Which types of cubic operator raise the lower bound

Example 1: Ni(SH)₂ (singlet), in the valence orbitals of 6-31G

Ni(SH)₂, linear at the metal. Its nuclei are fixed at these points, in Å:
Ni 0 0 −0.043
S2 0 2.16 −0.043
H3 0 2.393 1.277
S4 0 −2.16 −0.043
H5 0 −2.393 1.277
We keep 24 electrons in 16 localized RHF/6-31G valence orbitals, freeze 38 core electrons and leave out everything beyond the span of the intrinsic atomic orbitals (built on a minimal ANO-RCC basis, with no 4p shell on Ni). Filled in Hartree–Fock: 1 = dx²−y²(Ni), 2 = dyz(Ni), 3 = dxz(Ni), 4 = dz²(Ni), 5 = σ(Ni–S2), 6 = σ(Ni–S4), 7 = sp(S2), 8 = px(S2), 9 = σ(S2–H3), 10 = sp(S4), 11 = px(S4), 12 = σ(S4–H5). Empty: 13 = dxy(Ni), 14 = σ*(S2–Ni–S4), 15 = σ*(S2–H3), 16 = σ*(S4–H5).

H is the Hamiltonian in these orbitals, defined by its integrals rounded to doubles, and E₀ is its lowest singlet energy, in this finite basis and not the continuum. Energies are in millihartree, measured from the Hartree–Fock energy, rounded to −2302.69153 hartree. Hartree–Fock means the solution that our iterations reach, which need not be the lowest. Bounds are proved, rounding errors included, and other numbers are only computed. The bounds are rounded outwards, and the windows between them come from the printed numbers, as do percentages. A solve can stop short of its optimum, usually by under 0.1 millihartree, so two solves of the same program can differ slightly.

A lower bound L comes from a semidefinite program that writes H − L as a sum of squares, plus terms that vanish at this electron number and spin. The P, Q and G conditions supply the squares O†O in which O is a sum of terms a_p a_q (P), of terms a†_p a†_q (Q), or of terms a†_p a_q and a constant (G). The T2′ condition supplies (C + u)†(C + u) + (C + v)(C + v)†, whose three-body parts cancel. Here C is a sum of cubic terms a†_p a_q a_r, and u and v are sums of single annihilators. We use the doublet part of T2′, in which C has spin ½ and is a sum of terms E_pq a_r, where E_pq = a†_p↑ a_q↑ + a†_p↓ a_q↓. The dual program minimizes the energy over one- and two-electron density matrices that give the vanishing terms a zero mean and no allowed square a negative one. No real state need have these relaxed density matrices. A square's mean is a quadratic form in its coefficients, so each condition says that this form's matrix has no negative eigenvalue. To write it, we normal-order the terms with respect to Hartree–Fock, and count distinct products of spin-orbital operators as orthonormal.

An upper bound comes from a trial state, for which we try two or more choices of orbitals and starting point, suggested by a rough solve with T2′, and keep the most promising. Apart from the bound, we compute the state's second-order perturbation correction, from a random sample of its terms if there are too many to sum.

A selected-CI trial state of about 200,000 determinants in localized orbitals gives E₀ ≤ −87.1, and second-order perturbation theory would lower its energy by less than 0.01. P, Q and G give E₀ ≥ −114.7, so the window between the bounds is 27.6 wide.

The whole T2′ matrix has rows for 16³ = 4096 index triples pqr. It gives E₀ ≥ −91.0, a window of 3.9. We now build it up by type, with u and v ranging over all orbitals. We sort the orbitals into classes: d = 1–4, 13 (valence d); f = 5–12 (other filled); e = 14–16 (other empty). A pattern such as e†de stands for the terms a†_p a_q a_r with p in e, one of q and r in d and the other in e, and ∗ is any orbital. Each round tries adding each of several patterns, and keeps the one that gains most. We stop after 11 rounds, or sooner if we have 94% of the whole matrix's gain or fewer than three candidates.

Before trying a change, we find the lowest and the fifth-lowest eigenvalue of the enlarged T2′ matrix at the present relaxed density matrices, in thousandths. A negative eigenvalue is a violation, and any above −0.05 is shown as 0.

We consider the patterns with at most one ∗. A round's candidates are those that hold under 45% of all triples and would add something, counting as one any that would add the same triples. If that makes 20 or more, we cut them down to those that would add at least 10% to our triples, or at least 2% of all triples. If there are more than twelve candidates, we make a quick estimate of the lowest eigenvalue with each, and try the seven with the lowest estimates, and four others at random.

Round 1. We try 11 of the 33 candidates.
pattern | new triples | lowest eigenvalue | fifth
d†f∗ | 960 | −11.2 | −6.4
d†e∗ | 435 | −8.5 | −5.0
f†fe | 384 | −7.3 | −2.4
f†f∗ | 1536 | −8.7 | −6.9
f†e∗ | 696 | −8.1 | −4.0
e†fe | 144 | −12.3 | −6.2
e†f∗ | 576 | −12.9 | −7.1
e†e∗ | 261 | −13.2 | −6.7
∗†df | 1280 | −6.1 | −3.8
∗†ff | 1024 | −8.3 | −2.3
∗†fe | 768 | −13.0 | −9.5
Gains (here and below, from the unrounded bounds), largest first: ∗†fe 3.8, f†f∗ 2.8, f†e∗ 2.7, e†f∗ 2.5, e†e∗ 2.4, e†fe 2.0, f†fe 1.0, ∗†ff 0.59, d†f∗ 0.46, ∗†df 0.46, d†e∗ 0.42.
We add ∗†fe, which makes 768 triples and gives E₀ ≥ −110.9, a window of 23.8.

Round 2, with ∗†fe. We try 11 of the 25 candidates.
pattern | new triples | lowest eigenvalue | fifth
d†dd | 125 | −6.3 | −0.7
d†df | 400 | −7.3 | −2.7
d†d∗ | 675 | −16.4 | −5.5
d†f∗ | 720 | −8.8 | −3.2
f†d∗ | 1080 | −5.7 | −2.9
f†f∗ | 1152 | −5.0 | −3.1
e†ff | 192 | −4.2 | −0.6
∗†dd | 400 | −8.9 | −2.4
∗†df | 1280 | −8.5 | −4.8
∗†de | 480 | −7.1 | −4.5
∗†ff | 1024 | −5.6 | −4.4
Gains, largest first: d†d∗ 7.2, ∗†df 4.1, ∗†dd 3.9, ∗†de 3.4, ∗†ff 3.4, f†f∗ 3.2, d†dd 2.8, d†f∗ 2.7, f†d∗ 2.5, d†df 2.2, e†ff 1.2.
We add d†d∗, which makes 1443 triples and gives E₀ ≥ −103.6, a window of 16.5.

Round 3, with ∗†fe and d†d∗. We try 11 of the 19 candidates.
pattern | new triples | lowest eigenvalue | fifth
d†ff | 320 | −2.3 | −0.7
f†df | 640 | −2.8 | −1.3
f†de | 240 | −2.5 | −1.2
f†f∗ | 1152 | −5.3 | −4.2
f†e∗ | 312 | −8.1 | −1.6
e†d∗ | 405 | −10.7 | −0.9
e†ff | 192 | −6.7 | −0.7
e†f∗ | 432 | −9.7 | −1.4
∗†dd | 275 | −7.9 | −1.4
∗†ff | 1024 | −7.5 | −4.9
∗†ee | 144 | −7.7 | −2.5
Gains, largest first: ∗†ff 6.0, f†f∗ 3.8, e†f∗ 3.6, f†e∗ 3.1, ∗†ee 3.0, e†ff 2.8, e†d∗ 2.1, ∗†dd 2.0, f†df 1.2, d†ff 1.1, f†de 1.1.
We add ∗†ff, which makes 2467 triples and gives E₀ ≥ −97.7, a window of 10.6.

Round 4, with ∗†fe, d†d∗ and ∗†ff. We try 11 of the 17 candidates.
pattern | new triples | lowest eigenvalue | fifth
d†ee | 45 | −3.2 | −0.3
f†d∗ | 1080 | −3.4 | −1.1
f†e∗ | 312 | −2.0 | −0.5
e†dd | 75 | −8.2 | 0
e†df | 240 | −3.0 | −0.5
e†de | 90 | −0.8 | −0.3
e†d∗ | 405 | −11.8 | −0.7
e†e∗ | 117 | −1.1 | −0.6
∗†dd | 275 | −9.3 | −0.9
∗†df | 880 | −4.0 | −1.1
∗†ee | 144 | −3.4 | −0.7
Gains, largest first: f†d∗ 3.2, e†d∗ 2.6, ∗†dd 2.5, ∗†df 2.5, ∗†ee 2.0, f†e∗ 1.8, e†dd 1.4, d†ee 0.96, e†df 0.87, e†e∗ 0.81, e†de 0.50.
We add f†d∗, which makes 3547 triples and gives E₀ ≥ −94.5, a window of 7.4.

Round 5, with ∗†fe, d†d∗, ∗†ff and f†d∗.
pattern | new triples | lowest eigenvalue | fifth
d†ee | 45 | −2.8 | −0.3
f†ee | 72 | −0.5 | −0.1
e†dd | 75 | −7.2 | −0.1
e†df | 240 | −2.5 | −0.3
e†de | 90 | −0.7 | −0.3
e†d∗ | 405 | −9.8 | −0.5
e†ee | 27 | −0.5 | −0.1
e†e∗ | 117 | −0.8 | −0.4
∗†ee | 144 | −2.9 | −0.7
Gains, largest first: e†d∗ 2.6, ∗†ee 1.9, e†dd 1.4, d†ee 1.1, e†df 0.93, e†e∗ 0.60, f†ee 0.57, e†de 0.45, e†ee 0.21.
We add e†d∗, which makes 3952 triples and gives E₀ ≥ −91.9, a window of 4.8.

So 96% of the triples gain 22.8 of the possible 23.7, or 96%.

Example 2: Sc(SH)N⁻ with its Sc–N bond stretched to 2.45 Å (singlet), in the valence orbitals of 6-31G

The definitions and methods carry over from above, with every symbol now referring to this example.

Sc(SH)N⁻, linear at the metal, with its Sc–N bond stretched from 1.64 to 2.45 Å. Its nuclei are fixed at these points, in Å:
Sc −0.015 0.539 0
S −0.08 −1.88 0
H 1.233 −2.148 0
N 0.051 2.988 0
We keep 16 electrons in 15 localized RHF/6-31G valence orbitals, freeze 30 core electrons and leave out everything beyond the span of the intrinsic atomic orbitals (built on a minimal ANO-RCC basis, with no 4p shell on Sc). Filled in Hartree–Fock: 1 = sd(Sc), 2 = σ(Sc–S), 3 = sp(S), 4 = pz(S), 5 = σ(S–H), 6 = s(N), 7 = p(N), 8 = pz(N). Empty: 9 = d(Sc), 10 = dxz(Sc), 11 = dxy(Sc), 12 = dyz(Sc), 13 = sd′(Sc), 14 = σ*(S–H), 15 = p′(N).

Energies are in millihartree, measured from the Hartree–Fock energy, rounded to −1212.09792 hartree.

A selected-CI trial state of about 500,000 determinants in natural orbitals gives E₀ ≤ −100.2, and second-order perturbation theory would lower its energy by less than 0.01. P, Q and G give E₀ ≥ −123.4, so the window between the bounds is 23.2 wide.

The whole T2′ matrix has rows for 15³ = 3375 index triples pqr. It gives E₀ ≥ −102.8, a window of 2.6. We now build it up by type, with u and v ranging over all orbitals. We sort the orbitals into classes: d = 9–12 (valence d); f = 1–8 (filled); e = 13–15 (other empty). Each round tries adding each of several patterns, and keeps the one that gains most per new triple.

We consider the patterns with at most one ∗. If there are more than twelve candidates, we make a quick estimate of the lowest eigenvalue with each, and try the seven with the lowest ratio of that to (new triples)^0.6, and four others at random.

Round 1. We try 11 of the 33 candidates.
pattern | new triples | lowest eigenvalue | fifth
d†dd | 64 | 0 | 0
d†ee | 36 | 0 | 0
d†e∗ | 324 | −10.3 | 0
f†ff | 512 | −14.4 | −1.8
f†fe | 384 | −7.7 | −0.9
f†f∗ | 1408 | −24.1 | −6.0
e†d∗ | 312 | −2.3 | 0
e†fe | 144 | −7.7 | 0
e†e∗ | 243 | −8.4 | −2.1
∗†ff | 960 | −19.0 | −2.5
∗†fe | 720 | −9.3 | −4.3
Gains (here and below, from the unrounded bounds), largest first: f†f∗ 2.8, ∗†ff 1.6, ∗†fe 1.3, f†ff 0.58, f†fe 0.49, e†e∗ 0.29, e†fe 0.11, d†e∗ 0.10, e†d∗ 0.04, d†dd 0.01, d†ee 0.01.
We add f†f∗, which makes 1408 triples and gives E₀ ≥ −120.6, a window of 20.4.

Round 2, with f†f∗. We try 11 of the 25 candidates.
pattern | new triples | lowest eigenvalue | fifth
d†de | 96 | −9.6 | −0.5
d†d∗ | 416 | −21.4 | −3.5
f†de | 192 | −2.0 | −0.9
f†d∗ | 320 | −2.3 | −1.2
e†fe | 144 | −9.5 | −2.4
e†f∗ | 528 | −18.1 | −6.0
e†e∗ | 243 | −17.2 | −6.6
∗†dd | 240 | −2.6 | −0.3
∗†df | 448 | −17.4 | −4.4
∗†de | 360 | −15.5 | −4.6
∗†ee | 135 | −13.3 | −2.4
Gains, largest first: e†f∗ 6.9, e†e∗ 4.8, ∗†df 3.1, d†d∗ 3.0, ∗†ee 2.7, ∗†de 2.7, e†fe 2.5, f†d∗ 0.74, d†de 0.66, f†de 0.58, ∗†dd 0.32.
We add ∗†ee, which makes 1543 triples and gives E₀ ≥ −117.9, a window of 17.7.

Round 3, with f†f∗ and ∗†ee. We try 11 of the 22 candidates.
pattern | new triples | lowest eigenvalue | fifth
d†df | 256 | −13.2 | −3.0
d†de | 96 | −17.8 | −0.6
d†d∗ | 416 | −18.6 | −5.5
d†e∗ | 288 | −18.9 | −3.5
e†de | 72 | −5.1 | −1.3
e†ff | 192 | −4.1 | −1.3
e†fe | 144 | −6.5 | −2.2
∗†dd | 240 | −3.5 | −0.5
∗†df | 448 | −18.5 | −6.5
∗†de | 360 | −21.6 | −5.4
∗†ff | 448 | −12.9 | −3.1
Gains, largest first: ∗†df 3.7, ∗†de 3.4, d†d∗ 3.1, ∗†ff 2.9, e†fe 2.8, d†df 2.0, d†e∗ 1.6, e†ff 1.3, ∗†dd 0.77, e†de 0.74, d†de 0.59.
We add e†fe, which makes 1687 triples and gives E₀ ≥ −115.1, a window of 14.9.

Round 4, with f†f∗, ∗†ee and e†fe. We try 11 of the 19 candidates.
pattern | new triples | lowest eigenvalue | fifth
d†df | 256 | −15.7 | −1.6
d†de | 96 | −9.6 | −0.8
d†d∗ | 416 | −21.0 | −4.0
d†ff | 256 | −6.5 | −0.6
d†fe | 192 | −3.0 | −0.9
d†f∗ | 704 | −23.3 | −4.4
d†e∗ | 288 | −10.7 | −3.4
f†d∗ | 320 | −7.2 | −2.0
∗†df | 448 | −19.2 | −2.6
∗†de | 360 | −14.7 | −5.7
∗†ff | 448 | −11.9 | −1.7
Gains, largest first: ∗†ff 5.0, d†f∗ 4.5, ∗†de 4.0, f†d∗ 3.0, ∗†df 3.0, d†d∗ 2.6, d†e∗ 2.0, d†ff 1.7, d†df 1.5, d†fe 1.3, d†de 0.69.
We add ∗†ff, which makes 2135 triples and gives E₀ ≥ −110.1, a window of 9.9.

Round 5, with f†f∗, ∗†ee, e†fe and ∗†ff. We try 11 of the 17 candidates.
pattern | new triples | lowest eigenvalue | fifth
d†df | 256 | −20.3 | −4.7
d†de | 96 | −7.7 | −1.0
d†d∗ | 416 | −25.5 | −7.0
d†fe | 192 | −4.6 | −0.9
d†f∗ | 448 | −22.4 | −6.1
d†e∗ | 288 | −9.2 | −4.5
f†dd | 128 | −1.2 | −0.1
e†dd | 48 | −0.9 | 0
e†df | 192 | −6.3 | −0.8
∗†df | 448 | −24.9 | −8.2
∗†de | 360 | −12.5 | −4.6
Gains, largest first: ∗†de 3.0, d†f∗ 2.8, d†d∗ 2.6, ∗†df 2.6, d†e∗ 2.1, d†df 1.5, e†df 1.5, d†fe 1.4, d†de 0.64, f†dd 0.29, e†dd 0.23.
We add ∗†de, which makes 2495 triples and gives E₀ ≥ −107.1, a window of 6.9.

Round 6, with f†f∗, ∗†ee, e†fe, ∗†ff and ∗†de.
pattern | new triples | lowest eigenvalue | fifth
d†dd | 64 | −0.6 | −0.1
d†df | 256 | −10.0 | −1.0
d†d∗ | 320 | −11.0 | −1.2
d†fe | 192 | −5.9 | −0.5
d†f∗ | 448 | −10.8 | −2.9
f†dd | 128 | −2.1 | −0.3
e†dd | 48 | −1.6 | −0.1
e†df | 192 | −5.9 | −0.6
e†d∗ | 240 | −6.3 | −0.9
∗†dd | 240 | −3.3 | −0.6
∗†df | 448 | −14.8 | −3.6
Gains, largest first: d†f∗ 2.7, ∗†df 2.4, d†fe 1.7, d†d∗ 1.6, e†d∗ 1.6, d†df 1.4, e†df 1.3, ∗†dd 0.95, f†dd 0.46, e†dd 0.34, d†dd 0.21.
We add d†fe, which makes 2687 triples and gives E₀ ≥ −105.3, a window of 5.1.

Round 7, with f†f∗, ∗†ee, e†fe, ∗†ff, ∗†de and d†fe.
pattern | new triples | lowest eigenvalue | fifth
d†dd | 64 | −0.5 | −0.1
d†df | 256 | −8.0 | −0.9
d†d∗ | 320 | −8.2 | −1.3
f†dd | 128 | −0.8 | −0.2
e†dd | 48 | −0.9 | −0.2
e†df | 192 | −5.2 | −0.6
e†d∗ | 240 | −5.5 | −0.7
∗†dd | 240 | −1.7 | −0.5
∗†df | 448 | −11.0 | −3.6
Gains, largest first: ∗†df 2.0, e†d∗ 1.3, d†d∗ 1.2, e†df 1.1, d†df 1.0, ∗†dd 0.73, f†dd 0.36, e†dd 0.25, d†dd 0.18.
We add e†df, which makes 2879 triples and gives E₀ ≥ −104.2, a window of 4.0.

Round 8, with f†f∗, ∗†ee, e†fe, ∗†ff, ∗†de, d†fe and e†df.
pattern | new triples | lowest eigenvalue | fifth
d†dd | 64 | −0.5 | −0.1
d†df | 256 | −6.9 | −1.3
d†d∗ | 320 | −7.0 | −1.9
f†dd | 128 | −0.4 | −0.1
e†dd | 48 | −0.5 | 0
∗†dd | 240 | −1.1 | −0.4
Gains, largest first: d†d∗ 0.95, d†df 0.82, ∗†dd 0.63, f†dd 0.33, d†dd 0.18, e†dd 0.16.
We add e†dd, which makes 2927 triples and gives E₀ ≥ −104.0, a window of 3.8.

Round 9, with f†f∗, ∗†ee, e†fe, ∗†ff, ∗†de, d†fe, e†df and e†dd.
pattern | new triples | lowest eigenvalue | fifth
d†dd | 64 | −0.7 | −0.2
d†df | 256 | −6.8 | −1.3
d†d∗ | 320 | −6.9 | −2.0
f†dd | 128 | −0.4 | −0.2
∗†dd | 192 | −0.9 | −0.3
Gains, largest first: d†d∗ 0.99, d†df 0.87, ∗†dd 0.47, f†dd 0.29, d†dd 0.18.
We add d†df, which makes 3183 triples and gives E₀ ≥ −103.2, a window of 3.0.

So 94% of the triples gain 20.2 of the possible 20.6, or 98%.

Example 3: the molecule CH₄SSi (SMILES C=[SiH]S) with its H4–C–Si–S dihedral at 65°, in the valence orbitals of 6-31G

The definitions and methods carry over from above, with every symbol now referring to this example.

The molecule CH₄SSi (SMILES C=[SiH]S), turned about its C–Si bond so that the dihedral H4–C–Si–S is 65° (from 0°). Its nuclei are fixed at these points, in Å:
C 0.228 0.641 −1.862
Si 0.26 −0.514 −0.549
S −0.34 0.116 1.42
H4 0.871 1.505 −1.878
H5 −0.433 0.536 −2.702
H6 0.604 −1.906 −0.368
H7 −0.608 1.364 1.075
We keep 18 electrons in 16 localized RHF/6-31G valence orbitals, freeze 22 core electrons and leave out everything beyond the span of the intrinsic atomic orbitals (built on a minimal ANO-RCC basis). Filled in Hartree–Fock: 1 = σ(C–Si), 2 = π(C–Si), 3 = σ(C–H4), 4 = σ(C–H5), 5 = σ(Si–S), 6 = σ(Si–H6), 7 = sp(S), 8 = p(S), 9 = σ(S–H7). Empty: 10 = σ*(C–Si), 11 = σ*(C–Si–S), 12 = σ*(C–H4), 13 = σ*(C–H5), 14 = π*(Si–S), 15 = σ*(Si–H6), 16 = σ*(S–H7).

Energies are in millihartree, measured from the Hartree–Fock energy, rounded to −726.44232 hartree.

A selected-CI trial state of about 1.5 million determinants in localized orbitals gives E₀ ≤ −150.4, and second-order perturbation theory would lower its energy by 0.04. P, Q and G give E₀ ≥ −199.9, so the window between the bounds is 49.5 wide.

The whole T2′ matrix has rows for 16³ = 4096 index triples pqr. It gives E₀ ≥ −152.0, a window of 1.6. We now build it up by type, with u and v ranging over all orbitals. We sort the orbitals into classes: c = 2, 14 (most correlated, with an occupation in the trial state more than 0.1 from Hartree–Fock's); f = 1, 3–9 (other filled); e = 10–13, 15, 16 (other empty). A pattern such as e†ce stands for the terms a†_p a_q a_r with p in e, one of q and r in c and the other in e. Each round tries adding each of several patterns, and keeps the one that gains most per new triple.

We consider the patterns with a class for every index. If there are more than twelve candidates, we make a quick estimate of the lowest eigenvalue with each, and try the seven with the lowest ratio of that to (new triples)^0.6, and four others at random.

Round 1. We try 11 of the 18 candidates.
pattern | new triples | lowest eigenvalue | fifth
c†cc | 8 | 0 | 0
c†fe | 192 | −2.3 | −0.7
f†cc | 32 | 0 | 0
f†cf | 256 | −1.4 | −0.4
f†ff | 512 | −5.5 | −3.0
f†fe | 768 | −6.8 | −5.1
f†ee | 288 | −6.6 | −0.7
e†ce | 144 | −1.3 | 0
e†ff | 384 | −6.9 | 0
e†fe | 576 | −6.0 | −4.7
e†ee | 216 | −3.5 | −1.2
Gains (here and below, from the unrounded bounds), largest first: f†fe 4.7, e†fe 3.5, e†ff 2.3, f†ee 1.6, f†ff 0.35, c†fe 0.07, e†ee 0.07, f†cf 0.02, e†ce 0.01, c†cc 0.00, f†cc 0.00.
We add f†fe, which makes 768 triples and gives E₀ ≥ −195.1, a window of 44.7.

Round 2, with f†fe. We try 11 of the 17 candidates.
pattern | new triples | lowest eigenvalue | fifth
c†cc | 8 | −1.2 | 0
c†cf | 64 | −4.5 | −1.3
c†ff | 128 | −3.7 | −1.9
c†ee | 72 | −0.4 | −0.1
f†ce | 192 | −2.3 | −1.3
f†ff | 512 | −4.7 | −2.9
f†ee | 288 | −7.2 | −2.7
e†cc | 24 | −2.7 | −0.2
e†ff | 384 | −13.9 | −6.9
e†fe | 576 | −4.5 | −3.6
e†ee | 216 | −6.2 | −3.4
Gains, largest first: e†ff 8.3, e†ee 2.9, e†fe 2.8, f†ee 1.5, c†cf 1.4, c†ff 1.3, f†ce 1.0, f†ff 0.96, e†cc 0.77, c†ee 0.20, c†cc 0.15.
We add e†cc, which makes 792 triples and gives E₀ ≥ −194.4, a window of 44.0.

Round 3, with f†fe and e†cc. We try 11 of the 16 candidates.
pattern | new triples | lowest eigenvalue | fifth
c†cc | 8 | −2.2 | 0
c†cf | 64 | −4.7 | −1.5
c†ff | 128 | −3.9 | −2.1
c†fe | 192 | −4.5 | −2.7
f†ff | 512 | −4.9 | −3.0
f†ee | 288 | −7.6 | −2.8
e†cf | 192 | −5.3 | −1.9
e†ce | 144 | −3.7 | −1.7
e†ff | 384 | −14.9 | −7.8
e†fe | 576 | −4.4 | −3.6
e†ee | 216 | −6.2 | −3.6
Gains, largest first: e†ff 9.1, e†fe 3.0, e†ee 2.8, c†fe 2.6, e†cf 2.3, f†ee 1.9, c†cf 1.8, c†ff 1.5, e†ce 1.5, f†ff 1.1, c†cc 0.31.
We add c†cc, which makes 800 triples and gives E₀ ≥ −194.1, a window of 43.7.

Round 4, with f†fe, e†cc and c†cc. We try 11 of the 15 candidates.
pattern | new triples | lowest eigenvalue | fifth
c†cf | 64 | −4.8 | −1.6
c†ce | 48 | −2.0 | −0.5
c†ff | 128 | −4.0 | −1.9
c†ee | 72 | −0.4 | −0.1
f†cc | 32 | −1.3 | −0.3
f†ff | 512 | −5.0 | −3.1
f†ee | 288 | −7.8 | −2.9
e†cf | 192 | −8.5 | −2.1
e†ce | 144 | −3.6 | −1.8
e†ff | 384 | −15.2 | −7.8
e†ee | 216 | −6.5 | −3.4
Gains, largest first: e†ff 9.4, e†cf 2.8, e†ee 2.8, f†ee 2.0, c†cf 1.9, c†ff 1.5, e†ce 1.5, c†ce 1.1, f†ff 1.1, c†ee 0.24, f†cc 0.24.
We add c†cf, which makes 864 triples and gives E₀ ≥ −192.1, a window of 41.7.

Round 5, with f†fe, e†cc, c†cc and c†cf. We try 11 of the 14 candidates.
pattern | new triples | lowest eigenvalue | fifth
c†ff | 128 | −4.8 | −2.0
c†fe | 192 | −4.7 | −3.1
c†ee | 72 | −1.3 | −0.2
f†cc | 32 | −2.2 | −0.2
f†cf | 256 | −5.3 | −3.4
f†ff | 512 | −5.0 | −3.2
f†ee | 288 | −9.0 | −4.0
e†cf | 192 | −10.7 | −2.3
e†ce | 144 | −4.0 | −2.3
e†ff | 384 | −15.2 | −8.0
e†ee | 216 | −6.9 | −3.3
Gains, largest first: e†ff 10.3, e†cf 3.7, f†cf 3.3, e†ee 3.1, f†ee 3.0, c†fe 2.5, e†ce 1.9, c†ff 1.8, f†ff 1.3, c†ee 0.32, f†cc 0.25.
We add e†ff, which makes 1248 triples and gives E₀ ≥ −181.8, a window of 31.4.

Round 6, with f†fe, e†cc, c†cc, c†cf and e†ff. We try 11 of the 13 candidates.
pattern | new triples | lowest eigenvalue | fifth
c†ce | 48 | −2.5 | −1.2
c†ff | 128 | −5.7 | −1.6
c†fe | 192 | −5.7 | −2.3
f†cf | 256 | −5.9 | −3.0
f†ce | 192 | −3.2 | −1.1
f†ff | 512 | −3.7 | −1.9
f†ee | 288 | −4.7 | −1.3
e†cf | 192 | −10.9 | −1.6
e†ce | 144 | −7.2 | −2.8
e†fe | 576 | −4.0 | −3.2
e†ee | 216 | −7.1 | −2.8
Gains, largest first: e†cf 5.2, e†fe 3.2, f†cf 3.0, e†ee 3.0, c†ff 2.9, c†fe 2.5, e†ce 2.2, c†ce 1.6, f†ce 1.6, f†ff 1.4, f†ee 1.2.
We add c†ce, which makes 1296 triples and gives E₀ ≥ −180.2, a window of 29.8.

Round 7, with f†fe, e†cc, c†cc, c†cf, e†ff and c†ce.
pattern | new triples | lowest eigenvalue | fifth
c†ff | 128 | −6.1 | −1.6
c†fe | 192 | −5.9 | −2.9
c†ee | 72 | −2.2 | −0.3
f†cc | 32 | −1.5 | −0.2
f†cf | 256 | −4.3 | −2.6
f†ce | 192 | −4.2 | −1.3
f†ff | 512 | −4.2 | −2.1
f†ee | 288 | −5.1 | −1.7
e†cf | 192 | −11.7 | −1.9
e†ce | 144 | −3.5 | −2.0
e†fe | 576 | −4.3 | −3.1
e†ee | 216 | −5.0 | −2.3
Gains, largest first: e†cf 5.0, c†fe 3.5, e†fe 3.5, c†ff 3.3, f†cf 2.8, e†ee 2.2, e†ce 1.9, f†ce 1.8, f†ee 1.8, f†ff 1.7, c†ee 0.50, f†cc 0.26.
We add e†cf, which makes 1488 triples and gives E₀ ≥ −175.2, a window of 24.8.

Round 8, with f†fe, e†cc, c†cc, c†cf, e†ff, c†ce and e†cf.
pattern | new triples | lowest eigenvalue | fifth
c†ff | 128 | −5.1 | −1.6
c†fe | 192 | −4.4 | −2.2
c†ee | 72 | −0.7 | −0.3
f†cc | 32 | −1.3 | −0.1
f†cf | 256 | −4.4 | −2.8
f†ce | 192 | −2.2 | −1.4
f†ff | 512 | −4.1 | −2.0
f†ee | 288 | −5.2 | −1.8
e†ce | 144 | −4.5 | −2.7
e†fe | 576 | −4.3 | −3.2
e†ee | 216 | −3.8 | −2.2
Gains, largest first: e†fe 4.0, c†ff 3.7, f†cf 3.0, c†fe 2.1, f†ee 2.1, e†ce 2.0, f†ff 1.9, e†ee 1.8, f†ce 1.3, c†ee 0.47, f†cc 0.24.
We add c†ff, which makes 1616 triples and gives E₀ ≥ −171.4, a window of 21.0.

Round 9, with f†fe, e†cc, c†cc, c†cf, e†ff, c†ce, e†cf and c†ff.
pattern | new triples | lowest eigenvalue | fifth
c†fe | 192 | −4.3 | −2.6
c†ee | 72 | −0.6 | −0.3
f†cc | 32 | −1.2 | −0.1
f†cf | 256 | −4.7 | −2.2
f†ce | 192 | −1.9 | −1.2
f†ff | 512 | −3.6 | −1.8
f†ee | 288 | −5.0 | −1.6
e†ce | 144 | −4.1 | −2.2
e†fe | 576 | −4.3 | −3.3
e†ee | 216 | −3.4 | −1.7
Gains, largest first: e†fe 4.2, f†cf 2.3, c†fe 2.1, f†ee 2.1, e†ee 1.9, f†ff 1.8, e†ce 1.5, f†ce 1.1, c†ee 0.43, f†cc 0.23.
We add c†fe, which makes 1808 triples and gives E₀ ≥ −169.4, a window of 19.0.

Round 10, with f†fe, e†cc, c†cc, c†cf, e†ff, c†ce, e†cf, c†ff and c†fe.
pattern | new triples | lowest eigenvalue | fifth
c†ee | 72 | −0.8 | −0.5
f†cc | 32 | −1.1 | −0.1
f†cf | 256 | −3.8 | −2.0
f†ce | 192 | −1.6 | −0.8
f†ff | 512 | −3.3 | −1.8
f†ee | 288 | −4.1 | −1.9
e†ce | 144 | −3.9 | −1.9
e†fe | 576 | −3.6 | −2.7
e†ee | 216 | −3.0 | −1.6
Gains, largest first: e†fe 4.4, f†ee 2.4, f†cf 2.2, f†ff 2.2, e†ee 2.1, e†ce 1.5, f†ce 0.80, c†ee 0.52, f†cc 0.19.
We add e†ce, which makes 1952 triples and gives E₀ ≥ −167.9, a window of 17.5.

Round 11, with f†fe, e†cc, c†cc, c†cf, e†ff, c†ce, e†cf, c†ff, c†fe and e†ce.
pattern | new triples | lowest eigenvalue | fifth
c†ee | 72 | −0.5 | −0.3
f†cc | 32 | −1.2 | −0.2
f†cf | 256 | −4.2 | −2.1
f†ce | 192 | −1.6 | −0.8
f†ff | 512 | −3.3 | −2.0
f†ee | 288 | −3.8 | −1.6
e†fe | 576 | −4.0 | −2.6
e†ee | 216 | −2.6 | −1.5
Gains, largest first: e†fe 4.7, f†cf 3.3, f†ee 2.6, f†ff 2.5, e†ee 2.1, f†ce 0.91, c†ee 0.35, f†cc 0.27.
We add f†cf, which makes 2208 triples and gives E₀ ≥ −164.6, a window of 14.2.

So 54% of the triples gain 35.3 of the possible 47.9, or 74%.